Ground-state energy in 6 dimensions of matter with the Riesz repulsion 1/r¹⁰

Identical classical particles lie in 6 dimensions at mean density 1, with the pair energy v(r) = 1/r¹⁰. Bound e₀, the infimum of the energy per particle e over all periodic configurations, with any cell and any number of particles in it.

Bounds are rounded outwards (lower ones down, upper ones up). Gaps come from the printed bounds, and shares of the slack are rounded so that they add up.

The potential is a mixture of Gaussians, v = ∫ exp(−τr²) dμ with dμ = τ⁴ dτ/Γ(5). Each is positive and has a positive transform, so it contributes at least the larger of 0 and [(π/τ)³ − 1]/2. So split v at τ = π into the narrow part s = Γ(5, πr²)/(Γ(5) r¹⁰) and the wide part w, with ŵ(k) = ∫₀^π (π/τ)³ exp(−π²k²/τ) dμ. Poisson summation gives
e = b + ½ Σ n s(r) + ½ Σ m ŵ(k),
where n is the mean number of partners at distance r, m ≥ 0 is the Bragg intensity at |k| > 0 (1 for each reciprocal vector of a lattice), and transforms use exp(−2πik·x). Both sums are nonnegative, as in Onsager's argument, so e₀ ≥ b = [ŵ(0) − w(0)]/2 ≈ (6.3754 − 2.5502)/2, which rounds down to 1.9126.

The lowest six of 8 crystals, with both sums taken over all shells and their tails bounded:
crystal | first two r (n) | ½ Σ n s | first two k (m) | ½ Σ m ŵ | e, at most
E₆ | 1.29 (72), 1.825 (270) | 1.134 | 1.265 (54), 1.55 (72) | 0.316 | 3.363
E₆* | 1.265 (54), 1.55 (72) | 1.175 | 1.29 (72), 1.825 (270) | 0.314 | 3.402
D₆⁺ | 1.225 (32), 1.414 (60) | 1.274 | 1.225 (32), 1.414 (60) | 0.330 | 3.517
D₆ | 1.26 (60), 1.782 (252) | 1.330 | 1.122 (12), 1.375 (64) | 0.360 | 3.603
D₆* | 1.122 (12), 1.375 (64) | 1.625 | 1.26 (60), 1.782 (252) | 0.347 | 3.885
A₆ | 1.203 (42), 1.701 (210) | 1.768 | 1.089 (14), 1.406 (42) | 0.430 | 4.111

The sums can't both be small. For any radial Schwartz function g, Σ n g(r) − Σ m ĝ(k) = ĝ(0) − g(0), so g ≤ s and ĝ ≥ −ŵ give Cohn and Kumar's bound e₀ ≥ b + [ĝ(0) − g(0)]/2. One shell, the same in r and k, satisfies this identity for every cubic in x = πr² times e⁻ˣ if 2x² − 15x + 20 = 0 and n = m = eˣ/((2/3)x − 1). The larger root is x = 5.766, so r = 1.3547 and n = 112.2. A cubic can thus gain at most (112.2/2)(0.01526 + 0.004719), which rounds up to 1.13. With x = πr² and y = πk², the transform takes x, x², x³ times e⁻ˣ to 3 − y, 12 − 8y + y², 60 − 60y + 15y² − y³ times e⁻ʸ. So
g = (1.5 + 0.402x + 0.433x² − 0.0698x³) e⁻ˣ has
ĝ = (3.714 + 0.322y − 0.614y² + 0.0698y³) e⁻ʸ.
Interval arithmetic proves both inequalities for this pair, which gains 1.107: e₀ ≥ 3.01.

Optimized polynomials, verified in the same way. Gaps are relative to the upper bound. The shells (uncertified) are the first with a weight over 0.001 in the relaxed optimum, the cheapest n, m ≥ 0 that obey Poisson's formula to that degree. No configuration need have them.
degree | r (n) | k (m) | lower bound | gap | seconds
3 | 1.355 (112) | 1.355 (112) | 3.033 | 9.8% | 0.08
7 | 1.321 (89), 2 (670) | 1.321 (89), 2 (670) | 3.194 | 5.0% | 0.08
11 | 1.316 (86.1), 1.957 (518) | 1.316 (86.1), 1.957 (518) | 3.216 | 4.4% | 0.1
19 | 1.315 (85.3), 1.943 (470) | 1.315 (85.3), 1.943 (470) | 3.222 | 4.2% | 0.2
31 | 1.315 (85.3), 1.942 (467) | 1.315 (85.3), 1.942 (467) | 3.223 | 4.2% | 0.4
So 3.223 ≤ e₀ ≤ 3.363.

On the E₆ crystal, the slack n (s − g)/2 or m (ŵ + ĝ)/2 of the last g is shared as 8.9% at r = 1.29, 14.5% at r = 1.825, 3.1% at r = 2.235, 17.5% at k = 1.265, 51.5% at k = 1.55, 1.6% at k = 2.001 and 2.9% farther out.

With the g of degree 31, Σ n (s − g) is at most twice the gap of 0.140 in any configuration at least as good as the best crystal here. For r ≤ 1.05, s − g ≥ 0.25, so a particle averages at most 1.2 partners there, where an ideal gas has 6.9.